Two atoms in a one-dimensional trap with a point barrier

Atoms A and B of masses 1 and 3 move on a continuous line, each in a harmonic trap with ħ = ω = 1, at whose centre sits a fixed point barrier C. Pairs repel by gδ(x − x′), with g(AB) = 0.5, g(AC) = 3 and g(BC) = 2. E is the second level of odd parity.

Bounds are rounded outwards (lower ones down, upper ones up). Gaps come from the printed numbers.

In mass-scaled coordinates this is a plane oscillator, where a pair of reduced mass μ makes a δ line of strength γ = g√μ: 0.5√(3/4) = 0.43301 for AB, 3√1 = 3.0000 for AC and 2√3 = 3.4641 for BC. Each ordering fills a wedge of angle φ, with cos²φ = (3/4) × 1/1² = 3/4 (30.00°) for BAC, cos²φ = (3/4) × 3/3² = 1/4 (60.00°) for ABC and φ = 90° for ACB. Free levels are 2, 2, 4, 4, 4, 4, 6, 6, …, and hard cores on all three pairs give 1 + 180°/60.00° in ABC, so 2 ≤ E ≤ 4.

In the free states with (1, 0) and (0, 1) quanta along and across AB, √π V = 0.43301 × [[1, 0], [0, 0]] + 3.0000 × [[3/4, 0.4330], [0.4330, 1/4]] + 3.4641 × [[1/4, −0.4330], [−0.4330, 3/4]] ≈ [[3.549, −0.201], [−0.201, 3.348]], with eigenvalues 3.224 and 3.673, so first order estimates 2 + 3.673/√π = 4.072, beyond even the hard-core value.

Weinstein weakens each line by letting it act on only n Hermite modes. With G their free resolvent, each negative eigenvalue of 1/γ + G(ε) is a level lifted above ε. Take ε = 2.92 and the mode x exp(−x²/2), which leaves 1.42 for the motion across. On one line G = Γ(−0.46)/2Γ(0.04) = −0.0731. Between lines whose directions differ by θ, √π G = Σⱼ C(2j, j) 4⁻ʲ cos²ʲ⁻¹θ (cos²θ − 2j sin²θ)/(2j + 2 − ε):
AB and AC, θ = 30.00°: √(3/4) × [−1/0.92 + (1/8)/1.08 − (9/128)/3.08 − (135/1024)/5.08 − 0.144/7.08 + …], so the whole series gives G = −0.5348
AB and BC, θ = 60.00°: √(1/4) × [−1/0.92 − (5/8)/1.08 − (33/128)/3.08 − (85/1024)/5.08 − 0.0246/7.08 + …], so G = −0.4994
AC and BC, θ = 180° − 90.00°: G = 0 at a right angle.
On AB, AC and BC, 1/γ + G = [[2.3094 − 0.0731, −0.5348, −0.4994], [−0.5348, 0.3333 − 0.0731, 0], [−0.4994, 0, 0.2887 − 0.0731]], with eigenvalues −0.0019, 0.238 and 2.48. Of two free levels under 2.92, one can stay, so E ≥ 2.92. At 2.97, [[2.283, −0.505, −0.492], [−0.505, 0.306, 0], [−0.492, 0, 0.262]] lifts zero of two, too few.

Rayleigh–Ritz with polynomials in each wedge's polar coordinates gives upper bounds. Gaps are relative to the shift from 2, about 0.942.
n | trial functions | lower | upper | gap | time
1 | 6 | 2.92 | 3.20 | 30% | 0.13 s
2 | 18 | 2.9403 | 2.9430 | 0.29% | 0.15 s
4 | 60 | 2.94167 | 2.94185 | 0.019% | 0.19 s
8 | 126 | 2.941823 | 2.941849 | 0.0028% | 0.30 s
16 | 270 | 2.9418442 | 2.9418482 | 0.00042% | 0.71 s
32 | 432 | 2.94184749 | 2.94184816 | 7.1×10⁻⁵% | 2.0 s
So 2.94184749 ≤ E ≤ 2.94184816. Eight modes give 2.722 without AB (whose trial ⟨V⟩ is 0.198), 2.838 without AC (whose trial ⟨V⟩ is 0.112) and 2.834 without BC (whose trial ⟨V⟩ is 0.125).

The same methods enclose the other low levels of this symmetry.
level | free | bounds (lower at n = 8) | all cores hard
lowest | 2 | [2.707981, 2.707982] | 1 + 180°/90.00° ≈ 3.000 in ACB
third | 4 | [4.595731, 4.595736] | 3 + 180°/90.00° ≈ 5.000 in ACB
fourth | 4 | [4.644030, 4.644033] | 1 + 360°/90.00° ≈ 5.000 in ACB
fifth | 4 | [4.819004, 4.819017] | 3 + 180°/60.00° ≈ 6.000 in ABC
sixth | 4 | [4.897432, 4.897506] | 1 + 180°/30.00° ≈ 7.000 in BAC

Scaling all couplings:
g(AB), g(AC), g(BC) | lower at n = 16 | upper
0.05, 0.3, 0.2 | 2.1856521 | 2.1856523
0.25, 1.5, 1 | 2.6483648 | 2.6483663
1, 6, 4 | 3.2395538 | 3.2395613
5, 30, 20 | 3.7706758 | 3.7706850